Exactly solvable pieces for the SU(3) Heisenberg model on the star lattice with the short diagonals of its dodecagons, J = (1/2, 1, 1/2)

SU(3) spins, each with three colours, sit on the infinite star lattice with the short diagonals of its dodecagons. Its 2D cell has six sites (A1 to A6), and A6(0,−1) is A6 shifted by (0,−1) cells. Each cell's 21 bonds form three symmetry classes:
class 1, J₁ = 1/2: A1–A2, A1–A4, A2–A4, A3–A5, A3–A6, A5–A6 (making triangles)
class 2, J₂ = 1: A1–A6(0,−1), A2–A5(−1,0), A3–A4 (making dimers)
class 3, J₃ = 1/2: A1–A3, A1–A3(0,−1), A1–A5(−1,0), A1–A5(0,−1), A2–A3, A2–A3(−1,0), A2–A6(−1,0), A2–A6(0,−1), A4–A5, A4–A5(−1,0), A4–A6, A4–A6(0,−1) (short diagonals, making a connected net)
H = Σ J Pᵢⱼ counts each bond once, and Pᵢⱼ swaps two sites' colours. Bound the ground-state energy per site, e.

Decimal bounds are rounded outwards (lower ones down, upper ones up). Gaps and percentages come from the printed numbers.

Let pₖ be the mean of ⟨P⟩ over class k. The classes have 1, 1/2 and 2 bonds per site, so e = (1/2)p₁ + (1/2)p₂ + p₃. An operator inequality on a small piece, averaged over its symmetry copies, constrains p₁, p₂ and p₃ in any state. Minimizing e under such constraints gives a lower bound. A piece's sites are numbered as listed. The sum C of all swaps within a set equals Σ (column − row) over the boxes of its Young diagram, which has at most three rows, and subsets' diagrams combine by the Littlewood–Richardson rule. Diagrams are given by row lengths, in the order of the C terms.

Single bonds allow −1 ≤ p₁, p₂, p₃ ≤ 1, so e ≥ −2, with the optimum p = (−1, −1, −1).

Stars.
(a) On the seven-arm star {A1, A2, A3, A4, A3(0,−1), A5(−1,0), A5(0,−1), A6(0,−1)}, P₁₂+P₁₃+P₁₄+P₁₅+P₁₆+P₁₇+P₁₈ = C(1…8) − C(2…8) has minimum −2, at [4,3,1] [4,3] (C = 4, 6), [5,2,1] [5,2] (C = 7, 9) and [6,1,1] [6,1] (C = 12, 14), and next −1. Its bonds 1–2, 1–4 (class 1), 1–8 (class 2) and 1–3, 1–5, 1–6, 1–7 (class 3) give 2p₁ + p₂ + 4p₃ ≥ −2, which the last optimum's −7 violates.
By p₂ ≥ −1 and (a), e = (1/4)p₂ + (1/4)(2p₁ + p₂ + 4p₃) ≥ −1/4 − 1/2 = −3/4, now at p = (0, −1, −1/4).

Simplices.
(b) On the tetrahedron {A1, A2, A3, A4}, P₁₂+P₁₃+P₁₄+P₂₃+P₂₄+P₃₄ = C(1…4) has minimum −2, at [2,1,1], and next 0, at [2,2]. Its bonds 1–2, 1–4, 2–4 (class 1), 3–4 (class 2) and 1–3, 2–3 (class 3) give 3p₁ + p₂ + 2p₃ ≥ −2, which the last optimum's −3/2 satisfies.
They gain nothing, as p = (0, −1, −1/4) still satisfies all 4 inequalities kept for these pieces. The others aren't listed here.

Complete multipartite pieces.
(c) On the complete multipartite graph of 1 + 1 + 1 + 3 sites {A1, A2, A4, A3, A5(−1,0), A6(0,−1)}, P₁₂+P₁₃+P₁₄+P₁₅+P₁₆+P₂₃+P₂₄+P₂₅+P₂₆+P₃₄+P₃₅+P₃₆ = C(1…6) − C(4…6) has minimum −3, at [2³] [2,1] (C = −3, 0) and [3,2,1] [3] (C = 0, 3), and next 0, for example at [2³] [1³] (C = −3, −3). Its three class-1, three class-2 and six class-3 bonds give 3p₁ + 3p₂ + 6p₃ ≥ −3, which the last optimum's −9/2 violates.
By (c), e = (1/6)(3p₁ + 3p₂ + 6p₃) ≥ −1/2, now at p = (0, −1, 0).

Pieces with weighted inner bonds gain nothing, as p = (0, −1, 0) still satisfies all 145 inequalities kept for these pieces, which aren't listed here.

Trial states give upper bounds.
A group of n sites, antisymmetrized in n colours, has P = −1 inside. Between groups of n and m sites with s colours in common, ⟨P⟩ = s/(nm).
Colour {A1, A6(0,−1)} with 1,2, {A2, A5(−1,0)} with 2,3 and {A3, A4} with 1,3, and repeat in every cell. Then p₁ = 1/4, p₂ = −1 and p₃ = 1/4, so e ≤ −1/8 = −0.125.
Colour {A1, A3, A4} with 1,2,3 and {A2, A5(−1,0), A6(−1,0)} with 1,2,3, and repeat in every cell. Then p₁ = (2 × (−1) + 4 × 1/3)/6 = −1/9, p₂ = (2 × (−1) + 1/3)/3 = −5/9 and p₃ = (2 × (−1) + 10 × 1/3)/12 = 1/9, so e ≤ −2/9 < −0.2222.
Random colours have e = 2/3, and the second state gains 8/9 on that.

Each row keeps the pieces above it, except in the last column. Gaps run from the exact fractions above to the −2/9 of the second state, relative to that gain.
pieces added | inequalities kept for these pieces (the strongest for each left side) | e ≥ | gap | e ≥ from these and single bonds
single bonds | 6 | −2.0000 | 200% | −2.0000
stars | 16 | −0.7500 | 59% | −0.7500
simplices | 4 | −0.7500 | 59% | −1.3334
complete multipartite pieces | 11 | −0.5000 | 31% | −0.5000
pieces with weighted inner bonds | 145 | −0.5000 | 31% | −0.5625
The last column also rests on:
  6p₁ + 3p₂ + 6p₃ ≥ −3, from weights 2 (4–5, 4–6, 5–6) and 1 (1–4, 1–5, 1–6, 2–4, 2–5, 2–6, 3–4, 3–5, 3–6) on the 6-site piece {A3, A5(−1,0), A6(0,−1), A1, A2, A4}
  2p₁ + 5p₂ + 10p₃ ≥ −6, from weights 3 (3–4, 3–5, 3–6) and 1 (1–3, 1–4, 1–5, 1–6, 2–3, 2–4, 2–5, 2–6) on the 6-site piece {A1, A2, A4, A3, A5(−1,0), A6(0,−1)}
  for simplices, e = (1/3)p₂ + (2/3)p₃ + (1/6)(3p₁ + p₂ + 2p₃) ≥ −1/3 − 2/3 − 1/3 = −4/3
  for pieces with weighted inner bonds, e = (1/16)(6p₁ + 3p₂ + 6p₃) + (1/16)(2p₁ + 5p₂ + 10p₃) ≥ −3/16 − 3/8 = −9/16
Of the inequalities kept in all rows together, 171 aren't printed above, as no bound in the table needs them.

So −0.5000 ≤ e ≤ −0.2222. With e ≤ −2/9, single bonds and the lettered inequalities force p₁ ≥ −0.778; p₃ ≤ 0.667.

Varying J₁ alone also uses:
  3p₂ + 6p₃ ≥ −3, from equal weights on the complete bipartite graph of 3 + 3 sites {A1, A2, A4, A3, A5(−1,0), A6(0,−1)}
  6p₁ + 3p₂ + 6p₃ ≥ −3, as above
The bound is then a broken line:
J₁ | optimal p | e ≥
0 to 1 | (0, −1, 0) | −1/2
1 to 2 | (−1, 0, 1/2) | 1/2 − J₁